Moment hierarchy for the spin-1/2 XY model in a field on the kagome lattice with bonds across the hexagons, J = (1, 1), h = 3

Spins 1/2 with Pauli matrices X, Y, Z sit on the infinite kagome lattice with bonds across the hexagons. Its 2D cell has three sites (A1 to A3), and A2(0,1) is A2 shifted by (0,1) cells. Each cell's nine bonds form two symmetry classes:
class 1, J₁ = 1: A1–A2, A1–A2(0,1), A1–A3, A1–A3(−1,1), A2–A3, A2–A3(−1,0) (making a connected net)
class 2, J₂ = 1: A1–A1(1,0), A2–A2(1,−1), A3–A3(0,1) (diameters of the hexagons, making chains)
H = Σ J (XᵢXⱼ + YᵢYⱼ) − h Σ Zᵢ counts each bond once, with h = 3. Bound the ground-state energy per site, e.

Bounds and proved ranges are rounded outwards (lower ends down, upper ends up), and a tiny safety margin can shift even round values. Gaps and percentages come from the printed numbers.

Let t₁, t₂ be the means of ⟨XX + YY⟩ over each class and m that of ⟨Z⟩ over the sites. Then e = 2t₁ + t₂ − 3m. Averaged over spin rotations about z, a bond has ⟨XX⟩ = ⟨YY⟩ = t/2. Squares give a first bound. Products are symmetrized, so that anticommuting strings cancel, and a string outside H is bounded by ±1.
Call A1 site 0 and A2, A3, A2(0,1), A3(−1,1), A1(1,0), A1(−1,0) sites 1 to 6, with T₁ = X₀X₁+X₀X₂+X₀X₃+X₀X₄+Y₀Y₁+Y₀Y₂+Y₀Y₃+Y₀Y₄, T₂ = X₀X₅+X₀X₆+Y₀Y₅+Y₀Y₆ and T₃ = Z₀. For V = −1.7 − 0.16 T₁ − 0.17 T₂ + T₃,
  0 ≤ V² = 2.89 + 0.544 T₁ + 0.578 T₂ − 3.4 T₃ + 0.0256 T₁² + 0.0544 T₁T₂ − 0.32 T₁T₃ + 0.0289 T₂² − 0.34 T₂T₃ + T₃².
On average T₁ = 4t₁, T₂ = 2t₂, T₃ = m, T₁² ≤ 32 + 4t₁, T₁T₂ ≤ 16, T₁T₃ = 0, T₂² ≤ 12, T₂T₃ = 0 and T₃² = 1, so 2.2784 t₁ + 1.156 t₂ − 3.4 m ≥ −5.9264.
Multiplying by 0.8651 gives e ≥ −5.12693 + R, with the remainder R = 0.02896 t₁ − 0.00006 t₂ − 0.05866 m (rounded away from zero). Since t₁ ≥ −2, t₂ ≤ 2 and m ≤ 1, R ≥ −0.1167. So e ≥ −5.2437.

Any state bounds e from above. These repeat a unit along the given cell vectors, perhaps with commuting or disjoint gates on top, so that interval arithmetic can evaluate them on the infinite lattice.
optimized unit | repeated by | e ≤
twelve unentangled spins | (2,0) (0,2) | −3.1141
twelve spins with 36 commuting gates exp(−iθSᶻSᶻ), one a bond, in local axes | (2,0) (0,2) | −3.1372
one 12-site cluster | (2,0) (0,2) | −3.1291
one 12-site cluster joined by three 4-site gates | (2,0) (0,2) | −3.1395

The matrix ⟨P†Q⟩ over any list of operators is positive semidefinite in every state. A ground state averaged over symmetries keeps its energy, so entries can be equated under translations and 12 point operations, and many vanish or coincide by spin symmetries and time reversal. Optimizing over the remaining entries, or moments, is a semidefinite program, whose dual certificate is verified in interval arithmetic. The list is centred on A1, with 1 included, and reach is the sum of an operator's sites' distances from the centre, in bonds. For example, with A1, A2, A1(1,0), A3 as sites 0 to 3, the matrix's real part includes
P \ Q | X₀ | X₁ | X₂ | iZ₀Y₂ | iZ₀Y₃
X₀ | 1 | (1/2)t₁ | (1/2)t₂ | (1/2)t₂ | (1/2)t₁
X₁ | (1/2)t₁ | 1 | ⟨X₁X₂⟩ | 0 | 0
X₂ | (1/2)t₂ | ⟨X₁X₂⟩ | 1 | −⟨Z₀Z₂⟩ | 0
iZ₀Y₂ | (1/2)t₂ | 0 | −⟨Z₀Z₂⟩ | 1 | ⟨Y₂Y₃⟩
iZ₀Y₃ | (1/2)t₁ | 0 | 0 | ⟨Y₂Y₃⟩ | 1

rung | operators added (how many) | moments | e ≥ | relative gap to −3.1395 | uncertified t₁, t₂, m | seconds
1 | X, Y, Z to reach 1 (21); H's own bond strings to reach 1 (12) | 21 | −3.5786 | 14% | −0.61, −1.20, 0.38 | <0.1
2 | X, Y, Z to reach 2 (75); H's own bond strings to reach 3 (68) | 207 | −3.5737 | 14% | −0.61, −1.19, 0.39 | 0.1
3 | other Pauli strings on bonds to reach 2 (56) | 333 | −3.2797 | 4.5% | −0.36, −0.76, 0.60 | 0.3
4 | products of spins two steps apart to reach 2 (279) | 1328 | −3.2292 | 2.9% | −0.32, −0.68, 0.64 | 3
5 | X, Y, Z to reach 3 (159); H's own bond strings to reach 5 (200); other Pauli strings on bonds to reach 3 (238) | 3886 | −3.2124 | 2.3% | −0.31, −0.65, 0.64 | 21

Starting from rung 4's −3.2292, each group of operators is either dropped or extended by one shell, and the extensions' gains were used to choose rung 5:
operators | e ≥ if dropped | next reach (how many) | moments | e ≥ if extended
X, Y, Z | −3.2442 | 3 (159) | 1863 | −3.2251
H's own bond strings | −3.2789 | 4 (100) | 1529 | −3.2262
other Pauli strings on bonds | −3.2549 | 3 (238) | 2277 | −3.2220
products of spins two steps apart | −3.2797 | 3 (567) | 2771 | −3.2185
Dropping products of spins two steps apart costs most, 0.0505 or 56% of that rung's gap. Of the extensions that were run, that of products of spins two steps apart gains most, 0.0107 or 12% of that rung's gap.

Rung 5 raises the −5.2437 worked out above to −3.2124, with a separate certificate that isn't printed. So −3.2124 ≤ e ≤ −3.1395, which is 0.0254 to 0.0983 below the unentangled state's −3.1141. Diagonalizing 15 sites with periods (2,−3) (1,1) gives an uncertified −3.0680, which the upper bound rules out for the infinite lattice. Minimizing and maximizing a mean under rung 4 and e ≤ −3.1395 bounds it too.
symmetry-averaged mean | rung 5, uncertified | best trial state | proved range
t₁ | −0.315 | −0.237 | −0.462 to −0.143
t₂ | −0.651 | −0.479 | −0.981 to −0.288
m | 0.644 | 0.729 | 0.425 to 0.855
XX on A1–A2(1,0) (2 steps) | 0.153 | not run | 0.071 to 0.254
XX on A1–A1(0,1) (2 steps) | 0.002 | not run | −0.075 to 0.067
XX on A1–A2(0,−1) (3 steps) | −0.135 | not run | −0.276 to 0.084
XX on A1–A1(1,1) (3 steps) | −0.002 | not run | not run
XX on A1–A1(0,2) (4 steps) | 0.278 | not run | not run

At other values of h, rung 4 and a state with commuting gates, its repeating unit and angles chosen afresh for each row, give these bounds, beside the rung's uncertified means:
h | e ≥ | e ≤ | relative gap | t₁ | t₂ | m | XX on A1–A2(1,0)
0 | −2.3537 | −2.0765 | 13% | −0.56 | −1.24 | 0.00 | 0.24
1 | −2.4352 | −2.1899 | 11% | −0.54 | −1.18 | 0.18 | 0.24
2 | −2.7166 | −2.5381 | 7.0% | −0.47 | −1.00 | 0.39 | 0.22
4 | −4.0001 | −3.9999 | 0.0050% | −0.09 | −0.18 | 0.91 | 0.04
5 | −5.0001 | −4.9999 | 0.0040% | 0.00 | 0.00 | 1.00 | 0.00
7 | −7.0001 | −6.9999 | 0.0029% | 0.00 | 0.00 | 1.00 | 0.00